Casimir inequalities for the spin-1 Heisenberg ladder with unequal legs

Each cell n ∈ ℤ has spins aₙ and bₙ of length 1 (ħ = 1), and

H = Σₙ [4 aₙ·aₙ₊₁ + bₙ·bₙ₊₁ + 2 aₙ·bₙ].

Bound the ground-state energy per cell, e, in exact rationals by adding angular momenta.

Bounds and percentage ranges are rounded outwards (lower ends down, upper ends up), but a fraction's decimal after ≈ is rounded to the nearest. The gap and percentages come from the printed bounds.

Averaged over n, let x = ⟨aₙ·aₙ₊₁⟩, y = ⟨bₙ·bₙ₊₁⟩ and z = ⟨aₙ·bₙ⟩, so that e = 4x + y + 2z. A block here is two groups of spins, with one coupling inside each and one between them. The pairs in a group of total length A add up to [A(A + 1) − Σs(s + 1)]/2, and groups of lengths A ≥ B have a scalar product in [−B(A + 1), AB]. A block's lowest level is a linear inequality on the means, and a linear program combines these.

Single bonds give x ≥ −2, y ≥ −2 and z ≥ −2, so e ≥ −8 − 2 − 4 = −14.

Blocks of three spins:
- a₂·(a₁ + a₃) ≥ −1×(2 + 1), so x ≥ −3/2 (the last optimum had −2).
- a₁·(b₁ + a₂) ≥ −1×(2 + 1), so x + z ≥ −3 (was −4).
- b₂·(b₁ + a₂) ≥ −1×(2 + 1), so y + z ≥ −3 (was −4).
Then e = 3x + (x + z) + (y + z) ≥ −9/2 − 3 − 3 = −21/2 = −10.5. An optimal point is x = −3/2, y = −3/2, z = −3/2.

Blocks of four spins:
- a₂·(a₁ + b₂ + a₃) ≥ −1×(3 + 1), so 2x + z ≥ −4 (was −9/2).
- b₂·(b₁ + a₂ + b₃) ≥ −1×(3 + 1), so 2y + z ≥ −4 (was −9/2).
Then e = x + (3/2)(2x + z) + (1/2)(2y + z) ≥ −3/2 − 6 − 2 = −19/2 = −9.5. An optimal point is x = −3/2, y = −3/2, z = −1. Such blocks of five or six gain nothing in x, y and z alone.

All two-group blocks of up to six among seven consecutive spins (ordered a₁, b₁, a₂, …), with 10 unknowns, stay at −19/2.

From above, take products of blocks in which two groups at full length are coupled to their least total spin. The projection theorem gives the moments, and a bond between blocks has their product. Periods of 1, 2, 3 and 4 cells were searched.
- Single spins, repeated every two cells: point a₁, b₂ up and b₁, a₂ down. Then x = −1, y = −1 and z = −1, so e ≤ −7.
- Pairs: nothing lower was found.
- Up to five spins, repeated every four cells: couple a₂ + b₃ + a₄ (spin 3) with a₃ to total spin 2, pointing down, so that, for example, ⟨a₂·a₃⟩ = −4/3, ⟨aᶻ₂⟩ = −8/9 and ⟨aᶻ₃⟩ = 2/3; point a₁, b₂, b₄ up and b₁ down. Then x = (−2×8/9 − 2×4/3)/4 = −10/9, y = (−2×1 − 2×8/9)/4 = −17/18 and z = (−1 − 2×8/9 − 4/3)/4 = −37/36, so e ≤ −67/9 ≈ −7.4444.

Numerically, locally translation-invariant density matrices on 7 spins certify e ≥ −9.109 (0.7 s for the best cluster tried), and a matrix-product state of bond dimension 32 certifies e ≤ −8.769 (1 s). The gap between the rational bounds −19/2 and −67/9 is 2.056, about 23% of |e| ≈ 8.769. By the numerical bounds, the rational lower bound's own error is 19 to 36% of that gap.

The matrix-product state has x = −1.2697, y = −1.2429 and z = −1.2237 (uncertified). Its excess over −19/2, which includes its own error, is the sum of each inequality's slack times its multiplier:

inequality | slack | multiplier | product
x ≥ −3/2 | 0.2303 | 1 | 0.2303
2x + z ≥ −4 | 0.2369 | 3/2 | 0.3554
2y + z ≥ −4 | 0.2905 | 1/2 | 0.1453

These products, from the rounded means, add up to 0.7310.

With coupling J on the z bonds, e = 4x + y + Jz. Other blocks then matter too:
- b₂·(b₁ + b₃) ≥ −1×(2 + 1), so y ≥ −3/2.

J | optimal x, y, z | e ≥
0 to 5/2 | −3/2, −3/2, −1 | −15/2 − J
5/2 to 16 | −1, −1, −2 | −5 − 2J